Closed-form bounds for a benzenoid C₃₄H₂₀ hydrocarbon of eight rings in the Hubbard model

The molecule is C₃₄H₂₀, with the SMILES c1ccc2c(c1)ccc1c2ccc2c3ccccc3c3ccc4c5ccccc5ccc4c3c12. Its 34 carbons, numbered in that order, have one π orbital each, and the 41 bonds are 1–2–3–4–5–6, 7–8–…–34, 1–6, 4–10, 5–7, 9–34, 13–34, 14–19, 20–33, 23–32 and 24–29. The Hamiltonian is H = −t Σ hᵢⱼ + U Σ nᵢ↑nᵢ↓, where hᵢⱼ = Σσ (c†ᵢσ cⱼσ + h.c.) hops along a bond. Here t = 1 and U = 1, so energies are in units of t.

We bracket E₀, the lowest energy of this finite lattice model with 34 π electrons, from the bond graph and its spectrum. Working figures are rounded, while bounds come from interval arithmetic.

Bounds are rounded outwards (lower ones down, upper ones up), and working figures to the nearest. Gaps and percentages come from the printed bounds.

The graph is bipartite, with the 17 atoms 1, 3, 5, 8, 10, 12, 14, 16, 18, 20, 22, 24, 26, 28, 30, 32 and 34 on one sublattice and 17 on the other, so by Lieb's theorem the ground state has spin 0. Its adjacency matrix A has no zero eigenvalues, and the eigenvalues are ±x, where y = x² solves y¹⁷ − 41y¹⁶ + 758y¹⁵ − … − 3481 = 0. So x = 2.6278, 2.4135, 2.2966, 1.9624, 1.9294, 1.5604, 1.5324, 1.4896, 1.3850, 1.2703, 1.0941, 1 (twice), 0.7838, 0.7046, 0.5973 and 0.4731. Dropping the repulsion gives E₀ ≥ −2Σx ≥ −48.241.

At half filling the repulsion equals 0.5Σ(nᵢ − 1)². Shared equally among each atom's bonds, it leaves 41 dimers, whose lowest states are singlets at w/2 − √(w²/4 + 4), with w the mean of 1/degree over the two ends.

degrees | bonds | w | energy ≥
2 and 2 | 13 | 1/2 | −1.7656
2 and 3 | 14 | 5/12 | −1.8025
3 and 3 | 14 | 1/3 | −1.8403

These add up to −73.9520, worse than dropping the repulsion. Give each atom all of its repulsion and half of each hop. Its d neighbours act as one orbital with hopping √d/2, so that star's lowest energy is 0.25 − √(0.0625 + d). With 20 of degree 2 and 14 of degree 3, E₀ ≥ −20×1.1862 − 14×1.5000 = −44.7240.

Langer and Mattis's bound splits H − 8.5 by spin, into two copies of Tσ + 0.25Σsᵢ(nᵢσ − ½), where Tσ is one spin's hopping and sᵢ = 2nᵢ,−σ − 1 = ±1 is conserved. With s the diagonal matrix of those signs, each is at least −½tr√(A² + 0.0625 − 0.25(As + sA)). Changing sign on one sublattice reverses only the last term, so by concavity it can be dropped:
E₀ ≥ 8.5 − tr√(A² + 0.0625) ≈ 8.5 − 2(2.6397 + 2.4264 + 2.3102 + 1.9783 + 1.9455 + 1.5803 + 1.5527 + 1.5104 + 1.4074 + 1.2947 + 1.1223 + 2×1.0308 + 0.8227 + 0.7476 + 0.6475 + 0.5351) = −40.6648, and the certified bound is E₀ ≥ −40.665.

From above, the free determinant has double occupancy 1/4 on each atom, so E₀ ≤ 8.5 − 2Σx ≤ −39.740.

The free determinant Φ can also be mixed with Σ(nᵢ↑ − ½)(nᵢ↓ − ½)Φ. Φ's bond orders pᵢⱼ = (sign A)ᵢⱼ are 0.620 (1–2), 0.709 (1–6), 0.704 (2–3), 0.587 (3–4), 0.538 (4–5), 0.469 (4–10), 0.572 (5–6), 0.514 (5–7), 0.762 (7–8), 0.527 (8–9), 0.556 (9–10), 0.510 (9–34), 0.563 (10–11), 0.724 (11–12), 0.564 (12–13), 0.442 (13–14), 0.579 (13–34), 0.596 (14–15), 0.555 (14–19), 0.695 (15–16), 0.631 (16–17) and 0.471 (33–34) up to symmetry. Before rounding, they have Σp⁴ = 5.710 over all pairs and Σp³ = 8.901 over bonds. By Wick's theorem the new state has norm² v = (34 + 2×5.710)/16 = 2.839, and lies (48.241 + 2×8.901)/(4v) = 5.816 above Φ. This two-state mixture has about −39.741 + 2.908 − √(2.908² + v), and gives E₀ ≤ −40.193.

With the two-state mixture, −40.665 ≤ E₀ ≤ −40.193, a gap of 1.2% of that state's binding energy from separate atoms. Redoing the closed-form constructions at other U gives:

U | E₀ ≥ | ≤ free determinant | ≤ two-state mixture | gap to the best of these
0.25 | −46.175 | −46.115 | −46.145 | 0.065%
0.5 | −44.226 | −43.990 | −44.109 | 0.27%
2 | −34.736 | −31.240 | −32.783 | 6.0%
3 | −30.077 | −22.740 | −25.663 | 17%
4 | −26.365 | −14.240 | −18.672 | 41%